³¹Al in the d5/2–s1/2–d3/2 shell model with a surface delta force, spin 1/2

³¹Al is modelled as five protons and ten neutrons outside an inert ¹⁶O core, in the finite basis of the orbits 0d5/2, 1s1/2 and 0d3/2 at ε = 0, 0.9 and 5.1 MeV. They interact only through the surface delta force −4πA δ(Ω₁₂), with all radial integrals set to 1 and A = 1 MeV. Bound E, the lowest of the 572 levels with spin I = 1/2.

Bounds are rounded outwards (lower ones down, upper ones up). Gaps come from the printed numbers, and each set of other percentages is rounded to sum to 100%, counting any unlisted rest.

Diagonal elements of the interaction V, in MeV:
d5/2–d5/2, J = 0…5: −3.00, −1.63, −0.69, −0.91, −0.29, −1.43
d5/2–s1/2, J = 2, 3: −0.80, −2.00 (T = 0) and −1.20, 0 (T = 1)
d5/2–d3/2, J = 1…4: −3.60, −1.43, −0.74, −1.43 (T = 0) and 0, −0.34, 0, −1.14 (T = 1)
s1/2–s1/2, J = 0, 1: −1.00, −1.00
s1/2–d3/2, J = 1, 2: −2.00, −1.20 (T = 0) and 0, −0.80 (T = 1)
d3/2–d3/2, J = 0…3: −2.00, −1.20, −0.40, −1.20
Between J = 0 pairs in d5/2, s1/2, d3/2, V ≈ [−3.00, −1.73, −2.45; −1.73, −1.00, −1.41; −2.45, −1.41, −2.00].

Average over all determinants of protons (d5/2)⁵, neutrons (d5/2)⁶ (s1/2)² (d3/2)². Pair counts times means of the unrounded V, isospin 0 then 1, are 17.5·(−1.286) + 37.5·(−0.600) for d5/2–d5/2, 5·(−1.500) + 17·(−0.500) for d5/2–s1/2, 5·(−1.500) + 17·(−0.500) for d5/2–d3/2, 1·(−1.000) for s1/2–s1/2, 4·(−0.500) for s1/2–d3/2 and 1·(−0.667) for d3/2–d3/2. With Σε = 12, this centroid, taken without regard to spin, is −68.67.

H is the sum over 105 pairs of V + (ε₁ + ε₂)/14, whose lowest eigenvalues, with their (J, T), are at least −5.754 (0, 1), −5.743 (1, 0), −3.335 (3, 0) and −3.202 (2, 1). So E ≥ 105·(−5.754) ≥ −604.17. By Sasaki's bound one pair state holds at most (15 − 1)/2 = 7 pairs, so filling the multiplets gives E ≥ 21·(−5.754) + 21·(−5.743) + 49·(−3.335) + 14·(−3.202) ≥ −449.68.

Minimizing ⟨H⟩ over two-body density matrices that obey necessary conditions gives a lower bound. Coupled to good angular momentum, the matrix has 63 entries, with ⟨I²⟩ = 3/4 and ⟨T²⟩ ≥ 35/4. D, Q and G require ⟨O†O⟩ ≥ 0 for O = aa, a†a† and a†a, and T1 and T2 require ⟨O†O + OO†⟩ ≥ 0 for a†a†a† and a†a†a, in blocks labelled by the rank and isospin of O. Where a row's optimum clearly violates a block not yet imposed, one is named. The last row gives up isospin averaging, to fix exactly Z = 5 valence protons.
conditions | blocks, largest size | E ≥ | gap | violated eigenvalue | time
D | 10, 5 | −392.79 | 4029% | G(1, 0): −12 | 50 ms
DQ | 20, 5 | −172.98 | 1229% | G(1, 0): −2.8 | 60 ms
DG | 22, 8 | −94.88 | 234% | Q(2, 0): −0.23 | 0.1 s
DQG | 32, 8 | −91.01 | 185% | T2(3/2, 1/2): −0.21 | 0.1 s
+T1 | 45, 22 | −90.17 | 174% | T2(3/2, 1/2): −0.15 | 0.2 s
+T2 | 60, 66 | −83.83 | 93% | – | 1 s
+sharp Z | 64, 130 | −79.63 | 40% | – | 18 s
From above, diagonalization (6,457 states, 3 s) gives −76.52. So −79.63 ≤ E ≤ −76.52 MeV, with the lower bound from the +sharp Z row, whose own certificate isn't printed. Gaps to that upper bound are shares of 7.85 MeV, the trial state's gain below the centroid.

In the trial state, the DQG certificate's squares make up its gap of 14.49 MeV (G 75%, Q 25%, D under 1%). Of its 12 G blocks, these matter most. Listed, from unrounded values, are the lowest eigenvalue at the DQ optimum, the MeV lost if the block is dropped, its squares' value in the trial state, and the main transitions in its leading square.
block | eigenvalue | loss | value | transitions
(1, 0) | −2.80 | 16 | 0.81 | 70% d3/2→d5/2, 13% d3/2→d3/2, 8% s1/2→s1/2
(3, 0) | −2.33 | 5.7 | 1.90 | 29% d5/2→d5/2, 28% s1/2→d5/2, 20% d3/2→d5/2
(2, 0) | −2.56 | 4.1 | 1.25 | 56% d3/2→d5/2, 13% d3/2→s1/2, 9% s1/2→d3/2
(2, 1) | −0.58 | 3.4 | 3.94 | 30% s1/2→d5/2, 25% d3/2→s1/2, 15% d5/2→d5/2
(1, 1) | −0.94 | 1.5 | 2.93 | 48% d3/2→d5/2, 17% d5/2→d5/2, 15% d5/2→d3/2

The orbits' occupations (uncertified), and the number of pairs in the fullest J = 0 isotriplet:
optimum | d5/2 | s1/2 | d3/2 | pairs
DQ | 7.98 | 2.40 | 4.62 | 23.43
DQG | 8.61 | 2.60 | 3.79 | 3.00
+T1 | 8.27 | 2.68 | 4.05 | 2.73
+T2 | 9.33 | 2.79 | 2.88 | 2.71
diagonalization | 9.62 | 2.73 | 2.66 | 2.73

With ⟨H⟩ ≤ −76.52 added, the last rung proves that the lowest state has, on average, 7.87 to 10.68 nucleons in d5/2, 1.45 to 3.85 in s1/2 and 2.03 to 4.26 in d3/2. So d5/2 holds at least 0.32 fewer than the 11 of simple filling.